A one-dimensional complex ABC with contact forces

The real line holds one particle A of mass 1 and charge −1, one particle B of mass 2 and charge −1 and one particle C of mass 2 and charge 3. H = Σpᵢ²/2mᵢ + Σgᵢⱼδ(xᵢ − xⱼ) over three pairs (ħ = 1), with the charges' products g(AB) = 1, g(AC) = −3 and g(BC) = −3. Is ABC stable, and where is the bottom E of its spectrum?

Decimal bounds, including those on the margin of stability, are rounded outwards (lower ones down, upper ones up). Percentages come from the printed bounds.

A pair of reduced mass μ has the cusp exp(−κ|x|), with κ = −μg: κ(AB) = −1 × 2/3 = −2/3, κ(AC) = 3 × 2/3 = 2 and κ(BC) = 3 × 1 = 3. So AC is bound at −½ × 2 × 3 = −3 and BC is bound at −½ × 3 × 3 = −9/2.

Hall–Post: the internal kinetic energy is the sum of the pairs' relative ones with weights (mᵢ + mⱼ)/5, and each weight divides that pair's energy. Dropping the AB repulsion leaves E ≥ −3/(3/5) − (9/2)/(4/5) = −85/8 = −10.6250.

Barta: E is at least the least Hψ/ψ of any positive ψ. The product ψ of the three cusps cancels every δ, and decays in each gap at the rate a = Σκ of the pairs spanning it. With vᵢ = −∂ᵢ ln ψ/mᵢ, the three orderings up to reflection have
ordering | a | v | Hψ/ψ = −Σ½mv² | probability
ABC | 4/3, 5 | −4/3, −11/6, 5/2 | −8/9 − 121/36 − 25/4 = −21/2 | 7/26
ACB | 4/3, 7/3 | −4/3, −1/2, 7/6 | −8/9 − 1/4 − 49/36 = −5/2 | 15/26
BAC | 7/3, 5 | −7/6, −8/3, 5/2 | −49/36 − 32/9 − 25/4 = −67/6 | 2/13
The least value, in BAC, proves E ≥ −67/6 ≥ −11.1667. The probabilities go as 1/Πa, and averaging gives E ≤ −467/78 ≤ −5.9871.

The v need not be a gradient. Squaring ∂ᵢ + mᵢvᵢ proves E ≥ −max Σ½mv² whenever the separation speeds of two neighbours, before and after their exchange, add up to at least −2g: −2 for AB, 6 for AC and 6 for BC. The optimum rounds to this, with v reversed and negated in mirror images.
ordering | v | Σ½mv²
ABC | −1.04, −1.49, 2.02 | 6.8413
ACB | −2.44, −0.64, 1.85 | 6.8089
BAC | −0.75, −2.3, 1.9 | 6.8175
In ACB, for instance, AC has 1.8 + 4.2 = 6 with CAB and CB has 2.49 + 3.51 = 6 with ABC. Hence E ≥ −6.8413.

For an upper bound, let the rate in a gap depend freely on the two groups that it separates: a = 1.8 for A–BC, 2.9 for B–AC and 4.6 for C–AB.
ordering | probability, rounded to sum to 1 | v | Σ½mv² | contacts Σga
ABC | 0.3118 | −1.8, −1.4, 2.3 | 8.870 | 1.8 − 13.8 = −12
ACB | 0.4946 | −1.8, −0.55, 1.45 | 4.025 | −5.4 − 8.7 = −14.1
BAC | 0.1936 | −1.45, −1.7, 2.3 | 8.838 | 2.9 − 13.8 = −10.9
The unrounded entries give E ≤ −6.3585, and sums of 3, 8 and 24 such functions give −6.4267, −6.4928 and −6.5036 (0.70 s).

Against E ≤ −6.5036, relative gaps are 63% for Hall–Post, 72% for Barta and 4.9% for the unrounded v, whose bound is −6.8227 (10 ms). Dropping the AB repulsion lowers that to −7.830. Uncertified, the optimum's multipliers (and the trial state) give probability 0.390 (0.461) to ACB, 0.360 (0.336) to ABC and 0.250 (0.203) to BAC, while ⟨δ⟩ is 0.75 (1.01) for AB, 1.90 (1.79) for AC and 2.90 (2.88) for BC.

Thresholds are −9/2 for A + BC, −3 for B + AC and 0 for C + AB. So ABC is stable, by at least 2.0036 and at most 2.3227, against A + BC.